The one-dimensional soft-Coulomb model of [Li–He]³⁺

Two electrons on a continuous line repel by w(r) = 1/√(r² + 1), in atomic units. Fixed nuclei of charges 3 and 2 at x = −1.25 and 1.25 attract each with v(x) = −3/√((x + 1.25)² + 1) − 2/√((x − 1.25)² + 1). E is the lowest singlet, and E′ the second singlet. Nuclear repulsion is not included.

Bounds, including those on v and orbital energies, are rounded outwards (lower ones down, upper ones up). Gaps come from the printed numbers.

Cutting the line at ±7 with Neumann conditions can only lower E, and v ≥ −0.755 outside. With one or two electrons out there, their repulsion dropped and the rest bounded as below, the energy is at least −3.193 − 0.755 = −3.948 or −2 × 0.755 = −1.510. So a lower bound for |x| < 7 holds on the whole line, up to −3.948.

At the nuclei, v(−1.25) = −3 − 2/√7.25 = −3.743 and v(1.25) = −3/√7.25 − 2 = −3.114. Inside the cuts, orbitals 1 to 4 have energies of at least −3.193, −2.595, −1.927, −1.415. Dropping w gives E ≥ −2 × 3.193 = −6.386.

A preliminary trial state gives E ≤ −5.67. Bazley's inequality w ≥ P[P(w + c)⁻¹P]⁻¹P − c holds for any projection P and shift c > 0. If P keeps the orbital products with energy under the cutoff −5.67 + c, all others stay at or above −5.67, and a finite matrix gives the bound. For the orbitals (1,1) alone, ⟨w⟩ ≈ 0.744 would become 1/1.002 − 0.3 ≈ 0.698 at c = 0.3. The cutoff −5.37 keeps (1,1) and (1,2), where 1/(w + 0.3) ≈ [[1.002, 0.087], [0.087, 1.088]]. From unrounded entries and orbital energies, H becomes [[−5.680, −0.081], [−0.081, −5.162]], which gives −5.693. The best trial state's main configurations in the first eight orbitals have these uncertified weights.
orbitals | energy | in that matrix's lowest state | in the best trial state
(1,1) | −2 × 3.193 = −6.386 | 0.9774 | 0.9513
(1,2) | −3.193 − 2.595 = −5.788 | 0.0226 | 0.0233
(2,2) | −2 × 2.595 = −5.190 | left out | 0.0132
(1,3) | −3.193 − 1.927 = −5.120 | left out | 0.0103
(2,3) | −2.595 − 1.927 = −4.522 | left out | 0.0006
(1,4) | −3.193 − 1.415 = −4.608 | left out | 0.0004
(3,3) | −2 × 1.927 = −3.854 | left out | 0.0003
all others | – | under 0.0005 | 0.0006

Rayleigh–Ritz with walls at ±7 gives upper bounds, and gaps are relative to w's effect, 0.706.
c | cutoff | Neumann states | lower | upper | gap
0.3 | −5.37 | 2 | −5.693 | −5.650 | 6.1%
1.5 | −4.17 | 7 | −5.6808 | −5.6779 | 0.41%
3 | −2.67 | 23 | −5.68009 | −5.67965 | 0.062%
5 | −0.67 | 58 | −5.679983 | −5.679889 | 0.013%
10 | 4.33 | 140 | −5.6799597 | −5.6799512 | 0.0012%
So −5.6799597 ≤ E ≤ −5.6799512. Removing one electron leaves [Li–He]⁴⁺ in [−3.19277, −3.19276], costing 2.4871812 to 2.4871997.

The same method encloses the other state.
state | bound without w (inside the cuts) | main orbitals and weight | lower | upper | minus E
second singlet | −5.788 | (1,2), 90% | −5.146884 | −5.146872 | [0.5330672, 0.5330877]

Moving the two nuclei gives:
distance | nuclear repulsion | that plus E | E′ − E
1.5 | 6w(1.5) = 3.3282 | [−3.15969, −3.15968] | [0.91238, 0.91240]
2 | 6w(2) = 2.6833 | [−3.37383, −3.37382] | [0.71466, 0.71469]
2.5 | 6w(2.5) = 2.22834406 | [−3.4516157, −3.4516071] | [0.5330672, 0.5330877]
3 | 6w(3) = 1.8974 | [−3.47705, −3.47704] | [0.37264, 0.37266]
4 | 6w(4) = 1.4552 | [−3.49916, −3.49915] | [0.16621, 0.16623]
The total falls at each step outwards.